Closed-form bounds for a C₁₄H₁₄ non-Kekulé diradical with one hexagon in the Hubbard model

The molecule is C₁₄H₁₄, with the SMILES [CH2]C(=C)C=CC=C1C=CC([CH2])=CC1=C. Its 14 carbons, numbered in that order, have one π orbital each, and the 14 bonds are 1–2–3, 4–5–…–11, 12–13–14, 2–4, 7–13 and 10–12. The Hamiltonian is H = −t Σ hᵢⱼ + U Σ nᵢ↑nᵢ↓, where hᵢⱼ = Σσ (c†ᵢσ cⱼσ + h.c.) hops along a bond. Here t = 1 and U = 3, so energies are in units of t.

We bracket E₀, the lowest energy of this finite lattice model with 14 π electrons, from the bond graph and its spectrum. Working figures are rounded, while bounds come from interval arithmetic.

Bounds are rounded outwards (lower ones down, upper ones up), and working figures to the nearest. Gaps and percentages come from the printed bounds.

The graph is bipartite, with the seven atoms 1, 3, 4, 6, 8, 10 and 13 on one sublattice and seven on the other, so by Lieb's theorem the ground state has spin 0. Its adjacency matrix A has two zero eigenvalues, and the others are ±x, where y = x² solves y⁶ − 14y⁵ + 73y⁴ − 177y³ + 201y² − 90y + 6 = 0. So x = 2.2788, 1.9100, 1.5768, 1.2621, 1 and 0.2828. Dropping the repulsion gives E₀ ≥ −2Σx ≥ −16.621.

At half filling the repulsion equals 1.5Σ(nᵢ − 1)². Give each atom all of its repulsion and half of each hop. Its d neighbours act as one orbital with hopping √d/2, so that star's lowest energy is 0.75 − √(0.5625 + d). With four of degree 1, six of degree 2 and four of degree 3, E₀ ≥ −4×0.5000 − 6×0.8508 − 4×1.1375 = −11.6548.

Langer and Mattis's bound splits H − 10.5 by spin, into two copies of Tσ + 0.75Σsᵢ(nᵢσ − ½), where Tσ is one spin's hopping and sᵢ = 2nᵢ,−σ − 1 = ±1 is conserved. With s the diagonal matrix of those signs, each is at least −½tr√(A² + 0.5625 − 0.75(As + sA)). Changing sign on one sublattice reverses only the last term, so by concavity it can be dropped:
E₀ ≥ 10.5 − tr√(A² + 0.5625) ≈ 10.5 − 2(2.3990 + 2.0520 + 1.7461 + 1.4681 + 1.2500 + 0.8015) − 2×0.75 = −10.4334, and the certified bound is E₀ ≥ −10.434.

Counting closed walks avoids the eigenvalues. From tr A² = 28, Jensen's inequality gives E₀ ≥ 10.5 − 14√(2 + 0.5625) ≥ −11.911. The graph has 14 bonds, 18 two-bond paths, 19 three-bond paths, four three-armed stars and one 6-cycle, so tr A⁴ = 2×14 + 4×18 = 100 and tr A⁶ = 2×14 + 12×18 + 6×19 + 12×4 + 12×1 = 418. The Gauss rule with these moments of y = x² has nodes at the roots of 154y² − 763y + 426, 0.6413 and 4.3132, with weights 8.8197 and 5.1803. It can only overestimate √(y + 0.5625), whose fourth derivative is negative, so E₀ ≥ −10.616, which recovers 88% of the 1.477 that Jensen lost.

For upper bounds, let the two spins fill the negative levels of −A with opposite staggered potentials ±Δ. At Δ = 1, with ω = √(x² + Δ²), each eigenvalue ±x contributes −x²/ω to the hopping energy and Δ/ω to the total staggered moment.

x | eigenvalues | ω | x²/ω | Δ/ω
2.2788 | 2 | 2.489 | 2.086 | 0.402
1.9100 | 2 | 2.156 | 1.692 | 0.464
1.5768 | 2 | 1.867 | 1.332 | 0.536
1.2621 | 2 | 1.610 | 0.989 | 0.621
1.0000 | 2 | 1.414 | 0.707 | 0.707
0.2828 | 2 | 1.039 | 0.077 | 0.962
0.0000 | 2 | 1.000 | 0.000 | 1.000

The hopping energy is −13.766, and the moment per atom is m = 0.6703. Each atom's double occupancy is (1 − mᵢ²)/4, and uneven moments only lower the total, so this spin-density wave's repulsion is at most 10.5(1 − m²) ≈ 5.782, and E₀ ≤ −7.984. A self-consistent unrestricted determinant reaches −8.120, with |n↑ − n↓| = 0.82 (1, 3, 11, 14), 0.66 (4), 0.65 (12), 0.64 (6), 0.62 (9), 0.61 (5), 0.60 (8), 0.51 (7), 0.50 (2) and 0.49 (10, 13) on the atoms in brackets.

A product of singlets puts the six-electron ground state on the hexagon {7, 8, 9, 10, 12, 13} (at most −4.4333) and the two-electron one on 2–4 and 5–6 (1.5 − √6.25 = −1.0000 each), and leaves one electron on each of atoms 1, 3, 11 and 14. The other six bonds average to zero, so E₀ ≤ −6.433.

With the unrestricted determinant, −10.434 ≤ E₀ ≤ −8.120, a gap of 28% of that state's binding energy from separate atoms. Redoing the closed-form constructions at other U gives:

U | E₀ ≥ | ≤ spin-density wave | ≤ product of singlets | gap to the best of these
0.5 | −15.227 | −14.918 | −10.806 | 2.1%
1 | −14.021 | −13.254 | −9.724 | 5.8%
2 | −12.023 | −10.273 | −7.881 | 17%
4 | −9.151 | −6.384 | −5.325 | 43%
8 | −5.931 | −3.416 | −2.992 | 74%
16 | −3.327 | −1.739 | −1.552 | 91%